A relativistic kinetic energy with a quartic potential on the line

(a) A particle on the line has H = √(p² + M²) + V with M = 0 and V = x⁴ − |x|³/2 + 2|x| (ħ = c = 1). Enclose its lowest energy E₀.
(b) As in (a), with M = 1/2.
(c) As in (a), with M = 2.

Bounds are rounded outwards (lower ones down, upper ones up). Gaps and percentages come from the rounded numbers as printed.

(a) As e^(−t|p|) preserves positivity, Barta's |p| ≥ (|p|φ)/φ holds for φ > 0. On the Poisson kernel b(b² + x²)^(−1), |p| acts as −∂/∂b. Take x > 0, since all terms are even.

φ = (49/100 + x²)^(−1) gives |p| ≥ (7/10 − 10x²/7)/(49/100 + x²). With U = V + (7/10 − 10x²/7)/(49/100 + x²),
  (100x² + 49)(U − 71/50) = 100x⁶ − 50x⁵ + 49x⁴ + 351x³/2 − 1994x²/7 + 98x + 21/50 = (x − 3/5)²(100x⁴ + 70x³ + 97x² + 2667x/10 + 46/175) + 4031x/1750 + 2847/8750 ≥ 0
so E₀ ≥ 71/50 = 1.42.

Upper bound. The state ψ = e^(−a²x²/2) has ⟨H⟩ = a/√π + 3/(4a⁴) − 1/(2√π·a³) + 2/(√π·a). That is least near a = 1.63, and a = 3/2 gives E₀ ≤ 3/(2√π) + 4/27 − 4/(27√π) + 4/(3√π) < 1.664.

So 1.420 ≤ E₀ ≤ 1.664, a gap of 15% of the height above M + min V (1.64). Numerically (uncertified) E₀ ≈ 1.6445. On the same scale the lower bound misses it by 14%, and the upper by 1.2%.

(b) By Cauchy–Schwarz, √(p² + M²) ≥ k|p| + M√(1 − k²) for 0 ≤ k ≤ 1.

φ = (256/625 + x²)^(−1) gives |p| ≥ (16/25 − 25x²/16)/(256/625 + x²). With k = 4/5 and U = V + (4/5)((16/25 − 25x²/16)/(256/625 + x²)),
  (625x² + 256)(U − 31/25) = 625x⁶ − 625x⁵/2 + 256x⁴ + 1122x³ − 6225x²/4 + 512x + 64/25 = (x − 3/5)²(625x⁴ + 875x³/2 + 5725x²/12 + 39040x/27 + 64/9) + 947x⁴/12 + 2459x³/27 ≥ 0
so E₀ ≥ 31/25 + 3/10 = 77/50 = 1.54.

Upper bound. The state ψ = e^(−a²x²/2) has ⟨H⟩ ≤ √(a²/2 + 1/4) + 3/(4a⁴) − 1/(2√π·a³) + 2/(√π·a), by concavity of the root. That is least near a = 1.56, and a = 3/2 gives E₀ ≤ √22/4 + 4/27 − 4/(27√π) + 4/(3√π) < 1.99.

So 1.54 ≤ E₀ ≤ 1.99, a gap of 34% of the height above M + min V (1.33). Numerically (uncertified) E₀ ≈ 1.828. On the same scale the lower bound misses it by 22%, and the upper by 12%.

(c) φ = (81/400 + x²)^(−1) gives |p| ≥ (9/20 − 20x²/9)/(81/400 + x²). With k = 5/13 and U = V + (5/13)((9/20 − 20x²/9)/(81/400 + x²)),
  (400x² + 81)(U − 100/117) = 400x⁶ − 200x⁵ + 81x⁴ + 1519x³/2 − 80000x²/117 + 162x = x(x − 1/2)²(400x³ + 200x² + 181x + 757/2) + 512x(x − 7/20)² + 18461x²/2340 + 931x/200 ≥ 0
so E₀ ≥ 100/117 + 24/13 = 316/117 > 2.700.

Upper bound. The state ψ = e^(−a²x²/2) has ⟨H⟩ ≤ √(a²/2 + 4) + 3/(4a⁴) − 1/(2√π·a³) + 2/(√π·a), by concavity of the root. That is least near a = 1.86, and a = 2 gives E₀ ≤ √6 + 3/64 − 1/(16√π) + 1/√π < 3.026.

So 2.700 ≤ E₀ ≤ 3.026, a gap of 34% of the height above M + min V (0.971). Numerically (uncertified) E₀ ≈ 2.9712. On the same scale the lower bound misses it by 28%, and the upper by 5.6%.